Partition function of an Ising spin glass on a 3×4 square grid

Spins σ = ±1 on sites a to l have H = −ΣJσσ′ over 17 bonds.
J = 1: dh, ef, ei, fg, gh, gk, hl
J = −1: ab, ae, bc, bf, cd, cg, fj, ij, jk, kl
Bound ln Z at kT = 1.

Bounds are rounded outwards (lower ones down, upper ones up), and the gaps between them come from the printed numbers.

As a trial state, keep only the tree ab, ae, cd, cg, dh, ei, fg, fj, ij, jk, kl. Correlations multiply along it, with t = tanh(1) = 0.7616, so the other bonds' J⟨σσ⟩ are: bc via aeijfg, t⁷; bf via aeij, −t⁵; ef via ij, t³; gh via cd, t³; gk via fj, t³; hl via dcgfjk, −t⁷. Gibbs–Bogoliubov adds (3t³ − t⁵)/T to 12 ln 2 + 11 ln cosh(1), so ln Z ≥ 14.158. Retuning the tree's correlations gives 14.765, with kl moving most, to −0.20.

If a random tree contains each bond with probability ρ, then H is the mean of tree models with couplings J/ρ, and convexity bounds ln Z from above. With the two trees
ae, bc, cd, cg, ef, fg, fj, hl, ij, jk, kl
ab, bc, bf, dh, ef, ei, fj, gh, gk, jk, kl
equally likely, ln Z ≤ 12 ln 2 + 6 ln cosh(2) + 5 ln cosh(1) ≤ 18.437. Over all 2,415 spanning trees, ρ is the effective resistance: 13/23 on fg; about 0.57 on bf, cg, fj, gk; 67/115 on ef, gh; 109/161 on bc, jk; about 0.71 on ab, ae, cd, dh, ei, hl, ij, kl. The unrounded values give 18.204.

Any n sites can hold Σρ ≤ n − 1, and within that limit the best ρ evens out |J|/ρ. The densest part is the whole graph, with Σ|J| = 17 for eleven tree bonds. So ln Z ≤ 12 ln 2 + 11 ln cosh(17/11) ≤ 18.183, whatever the signs.

Splitting Z by the relative signs of some spins merges them into one, which feels the sum of their fields. Each line bounds one branch's ln Z with its own best ρ, after any constant ΣJσσ′/T among the merged spins.
b = g: field −a − 2c + h + k; 11 ln 2 + ln cosh(2) + 4 ln cosh(3/2) + 5 ln cosh(7/5) ≤ 16.201
b = −g: field −a − 2f − h − k; 11 ln 2 + ln cosh(2) + 5 ln cosh(8/5) + 2 ln cosh(3/2) + 2 ln cosh(1) ≤ 16.263
b = g = l: field −a − 2c + 2h; 10 ln 2 + 3 ln cosh(2) + 3 ln cosh(4/3) + 3 ln cosh(1) ≤ 14.330
b = g = −l: field −a − 2c + 2k; 10 ln 2 + 2 ln cosh(2) + 5 ln cosh(7/5) + 2 ln cosh(1) ≤ 14.279
b = −g = l: field −a − 2f − 2k; 10 ln 2 + 3 ln cosh(2) + 3 ln cosh(5/3) + 2 ln cosh(1) ≤ 14.800
b = −g = −l: field −a − 2f − 2h; 10 ln 2 + 2 ln cosh(2) + 4 ln cosh(3/2) + 3 ln cosh(1) ≤ 14.305
b = g = l = e: field −2a − 2c + f + 2h + i; 9 ln 2 + 4 ln cosh(2) + 3 ln cosh(4/3) + ln cosh(1) ≤ 14.095
b = g = l = −e: field −2c − f + 2h − i; 9 ln 2 + 3 ln cosh(2) + 3 ln cosh(4/3) + ln cosh(1) ≤ 12.770
b = g = −l = e: field −2a − 2c + f + i + 2k; 9 ln 2 + 3 ln cosh(2) + 3 ln cosh(5/3) + 2 ln cosh(1) ≤ 14.107
b = g = −l = −e: field −2c − f − i + 2k; 9 ln 2 + 2 ln cosh(2) + 3 ln cosh(5/3) + 2 ln cosh(1) ≤ 12.782
b = −g = l = e: field −2a − f + i − 2k; 9 ln 2 + 2 ln cosh(2) + 3 ln cosh(5/3) + 2 ln cosh(1) ≤ 12.782
b = −g = l = −e: field −3f − i − 2k; 9 ln 2 + ln cosh(3) + 3 ln cosh(2) + 2 ln cosh(1) ≤ 13.391
b = −g = −l = e: field −2a − f − 2h + i; 9 ln 2 + 2 ln cosh(2) + 3 ln cosh(4/3) + 3 ln cosh(1) ≤ 12.312
b = −g = −l = −e: field −3f − 2h − i; 9 ln 2 + ln cosh(3) + ln cosh(2) + 2 ln cosh(3/2) + 3 ln cosh(1) ≤ 12.885
The table sums Z over these branches and those of further splits, giving each its own retuned tree for the lower bound. The spins are picked greedily for the upper bound, in an untimed search. Gaps are relative to ln Z − 12 ln 2, which by enumeration is 6.885.
spins merged | ln Z ≥ | ln Z ≤ | gap | time
bg | 14.873 | 16.926 | 30% | 0.1 s
bgl | 15.120 | 15.840 | 10% | 0.2 s
bgle | 15.166 | 15.424 | 3.7% | 0.2 s
bglej | 15.201 | 15.214 | 0.19% | 0.1 s
bglejd | 15.203 | 15.204 | 0.015% | 0.09 s

Of six rings of 4 bonds, abfe, bcgf and ghlk are frustrated. Enumeration gives the levels −13 (×4), −11 (×22), −9 (×78), −7 (×198), … and ln Z = 15.203. Bethe's choice ρ = 1 gives 15.692, which the bounds already show to be too high. At other temperatures, without branching, ln Z is bounded as follows.
T | tree ≥ | exact | reweighted ≤
4 | 8.67 | 8.84 | 9.12
2 | 9.84 | 10.33 | 11.32
1/2 | 27.42 | 27.49 | 34.72
1/4 | 53.38 | 53.39 | 68.70